Building the Kantorovich potential of five electrons on 13 sites of a simple cubic lattice

A finite lattice model has five electrons, at most one per site. The sites are A (0,0,0), B (2,0,0), C (0,0,1), D (1,0,1), E (2,0,1), F (0,1,1), G (1,1,1), H (2,1,1), J (0,1,2), K (1,1,2), L (1,2,2), M (1,0,3), P (1,1,3). The Coulomb pair energy 36/r is rounded to w = 36, 25, 21, 18, 16, 15, 12, 11, 11 at squared distances r² = 1, 2, 3, 4, 5, 6, 9, 10, 11. The mean occupations are ρ = A 0.15, B 0.55, C 0.3, D 0.15, E 0.35, F 0.45, G 0.15, H 0.2, J 0.55, K 0.5, L 0.55, M 0.55, P 0.55. A plan is a mixture of configurations (lists of occupied sites) with these means, and V is the least mean repulsion of any plan. No quantum state with these occupations has less.

The pair energies are
   B  C  D  E  F  G  H  J  K  L  M  P
A 18 36 25 16 25 21 15 16 15 12 11 11
B    16 25 36 15 21 25 12 15 12 11 11
C       36 18 36 25 16 25 21 15 16 15
D          36 25 36 25 21 25 16 18 16
E             16 25 36 15 21 15 16 15
F                36 18 36 25 21 15 16
G                   36 25 36 25 16 18
H                      16 25 21 15 16
J                         36 25 21 25
K                            36 25 36
L                               16 25
M                                  36

Given any potential u on the sites, call a configuration's repulsion minus its sum of u its net energy. If c is the lowest of the 1287 net energies, averaging gives V ≥ c + Σ u_i ρ_i. Start from the Hartree potential Σ_{j≠i} w_ij ρ_j, rounded: u = A 82, B 72, C 99, D 114, E 95, F 102, G 124, H 101, J 105, K 123, L 92, M 86, P 98. The lowest is AEGJP, with c = 187 − 82 − 95 − 124 − 105 − 98 = −317, so V ≥ −317 + 487.7 = 170.7.

If every lowest configuration has at most k electrons in a set S, but ρ(S) > k, raising u on S by δ gains δ(ρ(S) − k), until a fuller configuration ties. Each step scans many sets for an S with a large gain. It lists the configurations that are lowest, then one that ties with them soonest and its present net energy.
1. S = ABCFJKLMP has ρ = 4.15 but gets 3 from AEGJP. AFHKM has 4 there, at 189 − 82 − 102 − 101 − 123 − 86 = −305, so δ = 12. Now u = (94, 84, 111, 114, 95, 114, 124, 101, 117, 135, 104, 98, 110), c = −353, V ≥ 184.5.
2. S = BEFHJLMP has ρ = 3.75 but gets 3 from AEGJP, AFHKM, BCGJP. AHJLM has 4 there, at 168 − 94 − 101 − 117 − 104 − 98 = −346, so δ = 7. Now u = (94, 91, 111, 114, 102, 121, 124, 108, 124, 135, 111, 105, 117), c = −374, V ≥ 189.75.
3. S = BDEKLMP has ρ = 3.2 but gets 2 from AEGJP, AFHKM, AHJLM, BCGJP, BCHJP. AEFKP has 3 there, at 196 − 94 − 102 − 121 − 135 − 117 = −373, so δ = 1. Now u = (94, 92, 111, 115, 103, 121, 124, 108, 124, 136, 112, 106, 118), c = −376, V ≥ 190.95.
4. S = DJKMP has ρ = 2.3 but gets at most 2 from AEFKP, AEFLP, AEGJP, AEJLM, AEJLP, AFHKM, AHJLM, BCGJP, BCHJP, BCJLM, BCJLP, BDFLP, BFKLM. ADHJP has 3 there, at 186 − 94 − 115 − 108 − 124 − 118 = −373, so δ = 3. Now u = (94, 92, 111, 118, 103, 121, 124, 108, 127, 139, 112, 109, 121), c = −382, V ≥ 191.85.
5. S = MP has ρ = 1.1 but gets 1 from 16 configurations. AHJMP has 2 there, at 182 − 94 − 108 − 127 − 109 − 121 = −377, so δ = 5. Now u = (94, 92, 111, 118, 103, 121, 124, 108, 127, 139, 112, 114, 126), c = −387, V ≥ 192.35.
6. S = CDEGHKL has ρ = 2.2 but gets at most 2 from 22 configurations. CEJLP has 3 there, at 193 − 111 − 103 − 127 − 112 − 126 = −386, so δ = 1. Now u = (94, 92, 112, 119, 104, 121, 125, 109, 127, 140, 113, 114, 126), c = −389, V ≥ 192.55.
7. S = BEJKMP has ρ = 3.05 but gets at most 3 from 21 configurations. BFKMP has 4 there, at 205 − 92 − 121 − 140 − 114 − 126 = −388, so δ = 1. Now u = (94, 93, 112, 119, 105, 121, 125, 109, 128, 141, 113, 115, 127), c = −392, V ≥ 192.6.
8. S = CDEFGHM has ρ = 2.15 but gets at most 2 from 15 configurations. DFHMP has 4 there, at 200 − 119 − 121 − 109 − 115 − 127 = −391, so δ = 1/2 = 0.5. Now u = (94, 93, 112.5, 119.5, 105.5, 121.5, 125.5, 109.5, 128, 141, 113, 115.5, 127), c = −393, V ≥ 192.675.

No set is short now, yet the lowest configurations still can't be mixed into ρ. Maximizing over all potentials at once, a linear program, gives u = (92, 280/3, 111, 359/3, 322/3, 365/3, 377/3, 332/3, 129, 424/3, 338/3, 115, 126), c = −393 and V ≥ 11569/60. Its lowest configurations do yield a plan, which attains that bound:
probability | configuration | repulsion | sum of u
0.25 | BFKLM | 15 + 15 + 12 + 11 + 25 + 21 + 15 + 36 + 25 + 16 = 191 | 584
7/30 | CEJLP | 18 + 25 + 15 + 15 + 15 + 15 + 15 + 25 + 25 + 25 = 193 | 586
7/60 | BDFKP | 25 + 15 + 15 + 11 + 25 + 25 + 16 + 25 + 16 + 36 = 209 | 602
1/12 | BGJMP | 21 + 12 + 11 + 11 + 25 + 16 + 18 + 21 + 25 + 36 = 196 | 589
1/15 | AEGJP | 16 + 21 + 16 + 11 + 25 + 15 + 15 + 25 + 18 + 25 = 187 | 580
1/15 | AHJKM | 15 + 16 + 15 + 11 + 16 + 25 + 15 + 36 + 21 + 25 = 195 | 588
1/15 | BFHKM | 15 + 25 + 15 + 11 + 18 + 25 + 15 + 25 + 15 + 25 = 189 | 582
1/30 | BCHJP | 16 + 25 + 12 + 11 + 16 + 25 + 15 + 16 + 16 + 25 = 177 | 570
1/30 | CEJLM | 18 + 25 + 15 + 16 + 15 + 15 + 16 + 25 + 21 + 16 = 182 | 575
1/60 | AEJLM | 16 + 16 + 12 + 11 + 15 + 15 + 16 + 25 + 21 + 16 = 163 | 556
1/60 | DFHMP | 25 + 25 + 18 + 16 + 18 + 15 + 16 + 15 + 16 + 36 = 200 | 593
1/60 | DHJLM | 25 + 21 + 16 + 18 + 16 + 21 + 15 + 25 + 21 + 16 = 194 | 587
Hence V = 0.25·191 + (7/30)·193 + (7/60)·209 + (1/12)·196 + (1/15)·187 + (1/15)·195 + (1/15)·189 + (1/30)·177 + (1/30)·182 + (1/60)·163 + (1/60)·200 + (1/60)·194 = 11569/60 ≈ 192.82, which is 50.87 below the mean field, Σ_{i<j} w_ij ρ_i ρ_j ≈ 243.69. Relative to that 50.87, the gap was 43% initially, 6.0% after step 2, 1.9% after step 4, 0.52% after step 6 and 0.28% after step 8.